A lower bound from overlapping impurity models for a 16-site piece of the square lattice in the Hubbard model

The sites, with one orbital each, lie on a square grid:

 1   2   3   4
 5   6   7   8   9
10          11  12  13
14              15  16

The 20 nearest-neighbour bonds are 1–2–3–4, 5–6–7–8–9, 11–12–13, 15–16, 1–5, 2–6, 3–7, 4–8, 5–10, 8–11, 9–12, 10–14, 12–15 and 13–16. The Hamiltonian is H = −t Σ hᵢⱼ + U Σ nᵢ↑nᵢ↓, where hᵢⱼ = Σσ (c†ᵢσ cⱼσ + h.c.) hops along a bond. Here t = 1 and U = 2, so energies are in units of t.

We bound E₀, the lowest energy of this finite lattice model with 16 electrons, by writing H as small impurity models plus free electrons.

Bounds are rounded outwards (lower ones down, upper ones up). Gaps and their percentages come from the printed numbers.

The one-electron levels are ±2.791, ±2.402, ±1.867, ±1.334, ±0.895, ±0.568, ±0.236 and 0 (twice), so 16 free electrons leave an open shell, with two in the two orbitals at 0. The best determinant found, with Sᶻ = 1, gives −13.048 and a matrix-product state of bond dimension 320 gives E₀ ≤ −13.849. The difference, 0.801, serves as the correlation energy.

Let P be the spin-summed density matrix of free electrons at a temperature τ. For τ = 0.5, the best of seven tried for single sites, the chemical potential is 0.00 and the occupations, each rounded from its full value, are 1.99, 1.98, 1.95, 1.87, 1.71, 1.51, 1.23, 1.00 (×2), 0.77, 0.49, 0.29, 0.13, 0.05, 0.02 and 0.01. In P, site i is tied to just one other orbital, its bath fᵢ ∝ Σ Pᵢⱼcⱼ over j ≠ i. Since 2n↑n↓ = (n − 1)² + (n − 1), we take from H, for each site, the two-orbital piece (nᵢ − 1)² − vΣσ(c†ᵢσfᵢσ + h.c.), with fᵢ normalized. What remains has no interaction, and the lowest energies of all the parts add up to a lower bound, although the fᵢ overlap. A piece's lowest energy is 0.5 − √(0.25 + 4v²). Below, fᵢ is row i of 100P, rounded and without its smallest entries, for the first of the equivalent sites; v is tuned; and the slack is the piece's mean in the symmetry-averaged trial state less its bound.

sites | fᵢ ∝ | v | energy ≥ | slack
1 | 50c₂ + 47c₅ − 19c₇ − 9c₁₄ + 3c₉ + 3c₁₁ | 0.41 | −0.4605 | 0.091
2 | 50c₁ + 45c₃ + 35c₆ − 14c₈ − 12c₁₀ + 5c₁₂ | 0.45 | −0.5296 | 0.113
3 | 51c₄ + 45c₂ + 36c₇ − 16c₅ − 10c₉ − 10c₁₁ + 4c₁₄ + 3c₁₃ + 3c₁₅ | 0.45 | −0.5296 | 0.098
4 | 51c₃ + 43c₈ − 19c₆ − 10c₁₂ + 4c₁₀ + 4c₁₆ | 0.33 | −0.3281 | 0.102
5 | 50c₁₀ + 47c₁ + 42c₆ − 16c₃ | 0.4 | −0.4434 | 0.119
6 | 49c₇ + 42c₅ + 35c₂ − 19c₄ − 8c₁₄ − 3c₉ − 3c₁₁ | 0.45 | −0.5296 | 0.087
7 | 49c₆ + 39c₈ + 36c₃ − 19c₁ − 9c₁₂ − 4c₁₀ + 4c₁₆ | 0.4 | −0.4434 | 0.089
8 | 43c₄ + 43c₉ + 43c₁₁ + 39c₇ − 14c₂ − 9c₁₃ − 9c₁₅ | 0.48 | −0.5825 | 0.120
9, 11 | 43c₈ + 43c₁₂ − 13c₁₆ − 10c₃ + 3c₁ − 3c₆ | 0.24 | −0.1932 | 0.130
10 | 66c₁₄ + 50c₅ − 12c₂ + 4c₄ − 4c₇ | 0.65 | −0.8929 | 0.048
12 | 43c₉ + 43c₁₁ + 39c₁₃ + 39c₁₅ − 10c₄ − 9c₇ + 5c₂ | 0.46 | −0.5471 | 0.121
13, 15 | 52c₁₆ + 39c₁₂ − 9c₈ + 3c₃ | 0.25 | −0.2072 | 0.127
14 | 66c₁₀ − 9c₁ − 8c₆ + 4c₃ | 0.33 | −0.3281 | 0.060
16 | 52c₁₃ + 52c₁₅ − 13c₉ − 13c₁₁ + 4c₄ + 4c₇ | 0.43 | −0.4948 | 0.100

The 16 pieces add up to at least −6.9104. H's one-body matrix less theirs has eigenvalues e = ±1.7632, ±1.4047, ±0.8557, ±0.3787, ±0.0892, ±0.0017, ±0.0007 and 0 (twice), and the remainder is Σ e(n − 1) over those orbitals. With 16 electrons Σ e(n − 1) is at least −8.988, so E₀ ≥ −8.988 − 6.9104 = −15.8984. The 16 pieces' slacks add up to 1.662, which is 81% of the 2.0494 between this and the upper bound.

With P unrounded, τ sets how far the baths reach. A piece can also be a bond with its baths (orthogonalized to it and each other), any one-body terms and tuned shares of U. Each bound is found and verified in about 0.3 s for sites and 1.3 s for bonds, and gaps are shares of the correlation energy.

τ | neighbours' share of Σ Pᵢⱼ², i ≠ j | E₀ ≥ from 16 sites | gap | E₀ ≥ from 20 bonds | gap
0.1 | 81% | −16.651 | 350% | −15.265 | 177%
0.2 | 86% | −16.234 | 298% | −15.088 | 155%
0.3 | 90% | −15.991 | 267% | −14.968 | 140%
0.5 | 94% | −15.893 | 255% | −14.833 | 123%
0.7 | 97% | −16.052 | 275% | −14.815 | 121%
1 | 99% | −16.327 | 309% | −14.867 | 127%
2 | 99.9% | −16.658 | 351% | −14.991 | 143%

Without baths, the bounds and gaps are −20.184 (791%) for sites, −18.551 (587%) for bonds, −17.089 (404%) for triples and −15.754 (238%) for connected sets of four. At best, −14.815 ≤ E₀ ≤ −13.849. At other U, the best of those temperatures give:

U | best determinant | E₀ ≤ | τ | E₀ ≥ from sites | gap | τ | E₀ ≥ from bonds | gap
0.5 | −18.314 | −18.379 | 0.2 | −18.826 | 688% | 0.1 | −18.579 | 308%
1 | −16.460 | −16.721 | 0.3 | −17.727 | 385% | 0.2 | −17.230 | 195%
4 | −8.600 | −9.820 | 0.7 | −12.975 | 259% | 1 | −11.044 | 100%
8 | −4.795 | −5.888 | 2 | −8.806 | 267% | 2 | −6.853 | 88%